Quenched free energy of a disordered three-leg Ising ladder

Ising spins ± sit on an infinite three-leg ladder. A step adds a row of three, with weight x for each equal pair along a leg, u if its first two spins are equal and v if its last two are. Steps are independently of type A with (x, u) = (3, 4) or B with (x, u) = (1, 3), equally likely, and v = 2 throughout. Bound γ = lim ⟨ln Z⟩/N = −βf per step.

Bounds are rounded outwards (lower ones down, upper ones up), as are the least and greatest ratios below. Gaps come from the printed numbers.

The state is the last row up to reversal of all spins, +++, ++−, +−− or +−+. From the old state (row) to the new (column), the transfer matrices are A = [224 48 24 12; 96 112 24 12; 96 48 56 12; 96 48 24 28] and B = [12 6 4 2; 12 6 4 2; 12 6 4 2; 12 6 4 2].

By Jensen, averaging Z itself bounds γ from above: (1/2)A + (1/2)B = [118 27 14 7; 54 59 14 7; 54 27 30 7; 54 27 14 15] has the characteristic polynomial λ⁴ − 222λ³ + 12120λ² − 219264λ + 1163264 and top eigenvalue 151.0232, so γ ≤ 5.0175. Multiplying each type's matrix by some c > 0 only adds ⟨ln c⟩ to γ, but can improve this annealed bound (Morita). Annealing shifts the types' frequencies to 0.924 and 0.076, and c = (1, 10) counters that. It gives [172 54 32 16; 108 86 32 16; 108 54 48 16; 108 54 32 24], with eigenvalue 256.2951, and subtracting (1/2) ln 10 leaves γ ≤ 4.3951. Such weights on runs of 2, 3 and 4 steps give 4.3921499, 4.3921483 and 4.3921483. From below, ln Z is convex in the entries' logarithms, so each entry may be replaced by its geometric mean: [51.8459 16.9706 9.79796 4.89898; 33.9411 25.9230 9.79796 4.89898; 33.9411 16.9706 14.9666 4.89898; 33.9411 16.9706 9.79796 7.48331] has eigenvalue 78.6486, and γ ≥ 4.3649.

End the product of matrices with the column e = (1, 1, 1, 1), which doesn't change γ. A step M after the k steps W multiplies Z by a weighted mean of the ratios of WMe's components to We's, whatever came earlier. So the mean logarithms of the least and greatest ratio bound γ.
k = 0: Ae = (308, 244, 212, 196): 196 to 308; Be = (24, 24, 24, 24): 24. So (1/2) ln 196 + (1/2) ln 24 ≤ γ ≤ (1/2) ln 308 + (1/2) ln 24, or 4.228 ≤ γ ≤ 4.455.
k = 1: AAe = (88144, 64336, 55504, 51856): 261.811 to 3148/11; ABe = (7392, 5856, 5088, 4704): 24; BAe = (6400, 6400, 6400, 6400): 800/3; BBe = (576, 576, 576, 576): 24. The unrounded ratios give (1/4) ln(13876/53) + (1/2) ln 24 + (1/4) ln(800/3) ≤ γ ≤ (1/4) ln(3148/11) + (1/2) ln 24 + (1/4) ln(800/3), or 4.377 ≤ γ ≤ 4.400.
k = 2: AAAe = (24786752, 17621824, 15280448, 14334016): 273.903 to 281.208; AABe = (2115456, 1544064, 1332096, 1244544): 24; ABAe = (1971200, 1561600, 1356800, 1254400): 800/3; ABBe = (177408, 140544, 122112, 112896): 24; BAAe = (1769472, 1769472, 1769472, 1769472): 6912/25; BABe = (153600, 153600, 153600, 153600): 24; BBAe = (153600, 153600, 153600, 153600): 800/3; BBBe = (13824, 13824, 13824, 13824): 24. The unrounded ratios give 4.3898 ≤ γ ≤ 4.3932.
k = 3: AAAAe = (6936818944, 4891911424, 4253089024, 3993458944): 277.605 to 279.860; AAABe = (594882048, 422923776, 366730752, 344016384): 24; AABAe = (564121600, 411750400, 355225600, 331878400): 800/3; AABBe = (50770944, 37057536, 31970304, 29869056): 24; ABAAe = (544997376, 431751168, 375128064, 346816512): 6912/25; ABABe = (47308800, 37478400, 32563200, 30105600): 24; ABBAe = (47308800, 37478400, 32563200, 30105600): 800/3; ABBBe = (4257792, 3373056, 2930688, 2709504): 24; BAAAe = (492961792, 492961792, 492961792, 492961792): 7522/27; BAABe = (42467328, 42467328, 42467328, 42467328): 24; BABAe = (40960000, 40960000, 40960000, 40960000): 800/3; BABBe = (3686400, 3686400, 3686400, 3686400): 24; BBAAe = (42467328, 42467328, 42467328, 42467328): 6912/25; BBABe = (3686400, 3686400, 3686400, 3686400): 24; BBBAe = (3686400, 3686400, 3686400, 3686400): 800/3; BBBBe = (331776, 331776, 331776, 331776): 24. The unrounded ratios give 4.39179 ≤ γ ≤ 4.39230.

Gaps are relative to the plain annealed bound's excess over the last row's midpoint, 0.625.
k | sequences | γ ≥ | γ ≤ | gap | time
3 | 16 | 4.39179 | 4.39230 | 0.082% | <0.01 s
4 | 32 | 4.392093 | 4.392170 | 0.012% | <0.01 s
5 | 64 | 4.392139 | 4.392152 | 0.0021% | <0.01 s
6 | 128 | 4.3921469 | 4.3921487 | 0.00029% | <0.01 s
7 | 256 | 4.39214801 | 4.39214828 | 4.3×10⁻⁵% | <0.01 s

The periodic chain AB = [3696 1848 1232 616; 2928 1464 976 488; 2544 1272 848 424; 2352 1176 784 392] grows at 4.3820 per step, below γ. Long pure stretches, with eigenvalues 279.3119 and 24, give 4.4052, above γ.